Ising model on the edge-centred cubic lattice, with J₁, W and h

The infinite edge-centred cubic lattice consists of the integer points (x, y, z) with no odd coordinate (type A) or one (type B), with metric R² = x² + y² + z². Each site has a spin σ = ±1, and H = Σ J σᵢσⱼ + Σ W σᵢσⱼσₖ − Σ h σᵢ, counting each pair once, with couplings labelled by symmetry class. W acts on every image of the right triangle (0,0,0), (1,0,0), (0,1,0) (3 per site).

class | R² | example | pairs per site
1 | 1 | (0,0,0) to (1,0,0), A–B | 3/2

Bound the ground-state energy per site, E₀, for (J₁, W, h) = (5, −1, 1), (2, −1, 8) and (−8, 1, 1).

With spatial averages M = ⟨σ⟩, C = ⟨σᵢσⱼ⟩ and T = ⟨σᵢσⱼσₖ⟩, the energy per site is E = (3/2)J₁C₁ + 3WT − (1/4)hM_A − (3/4)hM_B. An inequality that holds in every state of a small cluster can be averaged over all the cluster's symmetry images. That makes it a linear constraint on these moments in any configuration, periodic or not. Below, a, b, c, … are the values on a cluster's sites, in order, and brackets give the classes of their pairs. Each step adds a constraint that the last optimum violates, and minimizes E again. The steps were picked from a wider search, with the final certificate known.

For (5, −1, 1), E = −(1/4)M_A − (3/4)M_B + (15/2)C₁ − 3T. Term by term, E ≥ −23/2 at the moments (M_A, M_B, C₁, T) = (1, 1, −1, 1).
On the pair a (0,0,0), b (1,0,0) [types AB; in class 1], L₁ = ⟨(1−a)(1−b)⟩ = 1 − M_A − M_B + C₁ ≥ 0. It was −2 at the last optimum; now linear programming gives E ≥ −11 at (−1, 1, −1, 1).
On the right triangle a (0,0,0), b (1,0,0), c (0,1,0) [types ABB], add these lines, whose means follow the arrows:
  −(b + c) → −2M_B
  ab + ac → 2C₁
  −2abc → −2T
Over 2³ states the least sum is −2, so L₂ = 1 − M_B + C₁ − T ≥ 0. It was −2; now E ≥ −10 at (1, −1, −1, 1).
The certificate is E + 10 = (1/4)L₁ + (1/2)L₂ + (27/4)(1 + C₁) + (5/2)(1 − T), in which no term is negative. From above, a search of periodic cells suggests σ = +1 on type A and σ = −1 on type B. Per cell 6 of 6 pairs are antiparallel, which matches the optimum, so E₀ = −10.
Relative to the ordering energy (a uniformly random configuration’s energy minus this one’s), 10, the gap went 15%, 10%, 0, and dropping one constraint reopens it to 10% (L₂). Dropping just L₁ costs nothing. For general couplings the multipliers are h/4 on L₁, h/2 on L₂, (6J₁ − 3h)/4 on (1 + C₁) and (−6W − h)/2 on (1 − T). Varying h alone, the proof holds for 0 ≤ h ≤ 6. Above 6 the structure is beaten by σ = −1 on type A and σ = +1 on type B, with moments (−1, 1, −1, −1).

For (2, −1, 8), E = −2M_A − 6M_B + 3C₁ − 3T. With L₁ and L₂, E ≥ −8 at (1, 1, 1, 1).
The certificate is E + 8 = 2L₁ + L₂ + 3(1 − M_B) + 2(1 − T). Take σ = +1 everywhere. Per cell 0 of 6 pairs are antiparallel, which matches the optimum, so E₀ = −8.
Relative to the ordering energy, 8, dropping one constraint reopens the gap to 25% (L₂). Dropping just L₁ costs nothing. As M_A = 1 − L₁ + L₂ − (1 − T), and M_A ≤ 1 always, any configuration within ε of E₀ has 1 − (1/2)ε ≤ M_A ≤ 1.

For (−8, 1, 1), E = −(1/4)M_A − (3/4)M_B − 12C₁ + 3T. With L₁ and L₂, E ≥ −16 at (1, 1, 1, −1).
On the sites of L₂, add:
  −(b + c) → −2M_B
  −(ab + ac) → −2C₁
  2abc → 2T
Over 2³ states the least sum is −2, so L₃ = 1 − M_B − C₁ + T ≥ 0. It was −2; now E ≥ −29/2 at (1, −1, 1, −1).
On the sites of L₁, L₄ = ⟨(1−a)(1+b)⟩ = 1 − M_A + M_B − C₁ ≥ 0. It was −2; now E ≥ −14 at (−1, −1, 1, −1).
The certificate is E + 14 = L₃ + (1/4)L₄ + (43/4)(1 − C₁) + 2(1 + T). Take σ = −1 everywhere. Per cell 0 of 6 pairs are antiparallel, which matches the optimum, so E₀ = −14.
Relative to the ordering energy, 14, the gap went 14%, 3.6%, 0, and dropping one constraint reopens it to 14% (L₃) or 3.6% (L₄). For general couplings the multipliers are h on L₃, h/4 on L₄, (−6J₁ − 5h)/4 on (1 − C₁) and 3W − h on (1 + T). Varying W alone, the proof holds for W ≥ 1/3. Below 1/3 the structure is beaten by σ = +1 everywhere, with moments (1, 1, 1, 1).

The searches whose results were kept took 0.4 s.